Temple's inequality for a three-term power-law potential on the half-line

(a) A particle on the half-line x > 0, with ψ(0) = 0, has H = −d²/dx² + V with V = x²/20 − 4/x + 2/x² (ħ²/2m = 1). E₀ is its lowest energy. Enclose E₀ from the mean and variance of H in simple states, with a proved bound on the next level.
(b) As in (a), with V = x²/2 − 4/x + 2/x².
(c) As in (a), with V = x² − 4/x + 2/x².

Bounds are rounded outwards (lower ones down, upper ones up), ρ is rounded down, and energy variances are rounded up. Gaps and percentages come from the rounded numbers as printed.

(a) Writing ψ = xf(x) makes f a radial function in 3 dimensions, with ∇²f = f″ + 2f′/x and weight x².

Let E₁ be the next level. The Kratzer potential V₀ = 2/x² − 6/x has levels eₙ = −9/(n + 2)². Since
  x(V − V₀ − 16/15) = x³/20 − 16x/15 + 2 = (x − 8/3)²(x/20 + 4/15) + 14/135 ≥ 0
min–max gives E₁ ≥ −1 + 16/15 = 1/15.

If E₁ ≥ ρ, then (H − E₀)(H − ρ) ≥ 0, so a state of mean energy η < ρ and variance σ² gives Temple's bounds η − σ²/(ρ − η) ≤ E₀ ≤ η. Take ρ = 1/15.

For f = φ = x e^(−7x/6), (H + 49/36)f = (x²/20 + 2/(3x))φ. Averaging over the normalized φ², ⟨xⁿ⁺¹⟩/⟨xⁿ⟩ = 3(n + 5)/7, so ⟨1/x²⟩ = 49/108, ⟨1/x⟩ = 7/12, ⟨x⟩ = 15/7, ⟨x²⟩ = 270/49 and ⟨x⁴⟩ = 19440/343. Then
  (f, (H + 49/36)f) = ⟨x²/20 + 2/(3x)⟩ = 27/98 + 7/18 = 293/441
  ‖(H + 49/36)f‖² = ⟨x⁴/400 + x/15 + 4/(9x²)⟩ = 243/1715 + 1/7 + 49/243 = 202619/416745
so η = −49/36 + 293/441 = −1229/1764 and σ² = 202619/416745 − (293/441)² < 0.0448. Thus E₀ ≥ −1229/1764 − 0.0448/(1/15 + 1229/1764) > −0.7554.

For f = (1 + 3x/4)φ with φ = x e^(−3x/2), (H + 1)f = (3x³/80 + x²/20 − 15x/16 + 5/2 − 1/x)φ. Averaging over the normalized φ², ⟨xⁿ⁺¹⟩/⟨xⁿ⟩ = (n + 5)/3, so ⟨1/x²⟩ = 3/4, ⟨1/x⟩ = 3/4, ⟨x⟩ = 5/3, ⟨x²⟩ = 10/3, ⟨x³⟩ = 70/9, ⟨x⁴⟩ = 560/27, ⟨x⁵⟩ = 560/9 and ⟨x⁶⟩ = 5600/27. Then
  ‖f‖² = ⟨9x²/16 + 3x/2 + 1⟩ = 15/8 + 5/2 + 1 = 43/8
  (f, (H + 1)f) = ⟨9x⁴/320 + 3x³/40 − 209x²/320 + 15x/16 + 7/4 − 1/x⟩ = 7/12 + 7/12 − 209/96 + 25/16 + 7/4 − 3/4 = 149/96
  ‖(H + 1)f‖² = ⟨9x⁶/6400 + 3x⁵/800 − 217x⁴/3200 + 3x³/32 + 1349x²/1280 − 383x/80 + 65/8 − 5/x + 1/x²⟩ = 7/24 + 7/30 − 1519/1080 + 35/48 + 1349/384 − 383/48 + 65/8 − 15/4 + 3/4 = 8753/17280
so η = −1 + (149/96)/(43/8) = −367/516 and σ² = (8753/17280)/(43/8) − (149/516)² < 0.0109. Thus E₀ ≥ −367/516 − 0.0109/(1/15 + 367/516) > −0.7253.

So −0.7253 ≤ E₀ ≤ −0.7112, a gap of 1.1% of the zero-point energy (1.24). Numerically (uncertified) E₀ ≈ −0.71384. On the same scale the lower bounds −0.7554 and −0.7253 miss it by 3.4% and 0.92%, and the upper bounds −0.6967 and −0.7112 by 1.4% and 0.21%. With the numerical E₁ ≈ 0.5532 for ρ, the last state would give about −0.71986 (uncertified).

(b) The isotonic potential V₀ = 49x²/100 + 11/(100x²) has levels eₙ = (7/10)(4n + 16/5). Since
  x²(V − V₀ + 17/8) = x⁴/100 + 17x²/8 − 4x + 189/100 = (400/189)(x − 189/200)² + x⁴/100 + 13x²/1512 ≥ 0
min–max gives E₁ ≥ 126/25 − 17/8 = 583/200.

Take ρ = 23/8.

For f = φ = x e^(−3x/2), (H + 9/4)f = (x²/2 + 2/x)φ. Averaging over the normalized φ², ⟨xⁿ⁺¹⟩/⟨xⁿ⟩ = (n + 5)/3, so ⟨1/x²⟩ = 3/4, ⟨1/x⟩ = 3/4, ⟨x⟩ = 5/3, ⟨x²⟩ = 10/3 and ⟨x⁴⟩ = 560/27. Then
  (f, (H + 9/4)f) = ⟨x²/2 + 2/x⟩ = 5/3 + 3/2 = 19/6
  ‖(H + 9/4)f‖² = ⟨x⁴/4 + 2x + 4/x²⟩ = 140/27 + 10/3 + 3 = 311/27
so η = −9/4 + 19/6 = 11/12 and σ² = 311/27 − (19/6)² = 161/108. Thus E₀ ≥ 11/12 − (161/108)/(23/8 − 11/12) = 263/1692 > 0.15.

So 0.15 ≤ E₀ ≤ 0.92, a gap of 35% of the zero-point energy (2.23). Numerically (uncertified) E₀ ≈ 0.656. On the same scale the lower bound misses it by 23%, and the upper by 12%. With the numerical E₁ ≈ 3.913 for ρ, this state would give about 0.419 (uncertified).

(c) The harmonic potential V₀ = x² has levels eₙ = 4n + 3. Since
  x²(V − V₀ + 2) = 2x² − 4x + 2 = 2(x − 1)² ≥ 0
min–max gives E₁ ≥ 7 − 2 = 5.

Take ρ = 5.

For f = φ = x e^(−2x), (H + 4)f = (x² + 4/x)φ. Averaging over the normalized φ², ⟨xⁿ⁺¹⟩/⟨xⁿ⟩ = (n + 5)/4, so ⟨1/x²⟩ = 4/3, ⟨1/x⟩ = 1, ⟨x⟩ = 5/4, ⟨x²⟩ = 15/8 and ⟨x⁴⟩ = 105/16. Then
  (f, (H + 4)f) = ⟨x² + 4/x⟩ = 15/8 + 4 = 47/8
  ‖(H + 4)f‖² = ⟨x⁴ + 8x + 16/x²⟩ = 105/16 + 10 + 64/3 = 1819/48
so η = −4 + 47/8 = 15/8 and σ² = 1819/48 − (47/8)² = 649/192. Thus E₀ ≥ 15/8 − (649/192)/(5 − 15/8) = 119/150 > 0.793.

For f = (1 + 5x/2)φ with φ = x e^(−5x/2), (H − 2)f = (5x³/2 + x² − 165x/8 + 77/4 − 4/x)φ. Averaging over the normalized φ², ⟨xⁿ⁺¹⟩/⟨xⁿ⟩ = (n + 5)/5, so ⟨1/x²⟩ = 25/12, ⟨1/x⟩ = 5/4, ⟨x⟩ = 1, ⟨x²⟩ = 6/5, ⟨x³⟩ = 42/25, ⟨x⁴⟩ = 336/125, ⟨x⁵⟩ = 3024/625 and ⟨x⁶⟩ = 6048/625. Then
  ‖f‖² = ⟨25x²/4 + 5x + 1⟩ = 15/2 + 5 + 1 = 27/2
  (f, (H − 2)f) = ⟨25x⁴/4 + 5x³ − 809x²/16 + 55x/2 + 37/4 − 4/x⟩ = 84/5 + 42/5 − 2427/40 + 55/2 + 37/4 − 5 = −149/40
  ‖(H − 2)f‖² = ⟨25x⁶/4 + 5x⁵ − 817x⁴/8 + 55x³ + 28409x²/64 − 12833x/16 + 8569/16 − 154/x + 16/x²⟩ = 1512/25 + 3024/125 − 34314/125 + 462/5 + 85227/160 − 12833/16 + 8569/16 − 385/2 + 100/3 = 22949/2400
so η = 2 + (−149/40)/(27/2) = 931/540 and σ² = (22949/2400)/(27/2) − (149/540)² < 0.633. Thus E₀ ≥ 931/540 − 0.633/(5 − 931/540) > 1.530.

For f = (1 + 2x + 2x²)φ with φ = x e^(−3x), (H − 2)f = (2x⁴ + 2x³ − 21x² + 18x − 3)φ. Averaging over the normalized φ², ⟨xⁿ⁺¹⟩/⟨xⁿ⟩ = (n + 5)/6, so ⟨x⟩ = 5/6, ⟨x²⟩ = 5/6, ⟨x³⟩ = 35/36, ⟨x⁴⟩ = 35/27, ⟨x⁵⟩ = 35/18, ⟨x⁶⟩ = 175/54, ⟨x⁷⟩ = 1925/324 and ⟨x⁸⟩ = 1925/162. Then
  ‖f‖² = ⟨4x⁴ + 8x³ + 8x² + 4x + 1⟩ = 140/27 + 70/9 + 20/3 + 10/3 + 1 = 647/27
  (f, (H − 2)f) = ⟨4x⁶ + 8x⁵ − 36x⁴ − 4x³ + 9x² + 12x − 3⟩ = 350/27 + 140/9 − 140/3 − 35/9 + 15/2 + 10 − 3 = −407/54
  ‖(H − 2)f‖² = ⟨4x⁸ + 8x⁷ − 80x⁶ − 12x⁵ + 501x⁴ − 768x³ + 450x² − 108x + 9⟩ = 3850/81 + 3850/81 − 7000/27 − 70/3 + 5845/9 − 2240/3 + 375 − 90 + 9 = 749/81
so η = 2 + (−407/54)/(647/27) = 2181/1294 and σ² = (749/81)/(647/27) − (407/1294)² < 0.287. Thus E₀ ≥ 2181/1294 − 0.287/(5 − 2181/1294) > 1.598.

So 1.598 ≤ E₀ ≤ 1.686, a gap of 3.0% of the zero-point energy (2.89). Numerically (uncertified) E₀ ≈ 1.6533. On the same scale the lower bounds 0.793, 1.530 and 1.598 miss it by 30%, 4.3% and 1.9%, and the upper bounds 1.875, 1.725 and 1.686 by 7.7%, 2.5% and 1.1%. With the numerical E₁ ≈ 6.119 for ρ, the last state would give about 1.6207 (uncertified).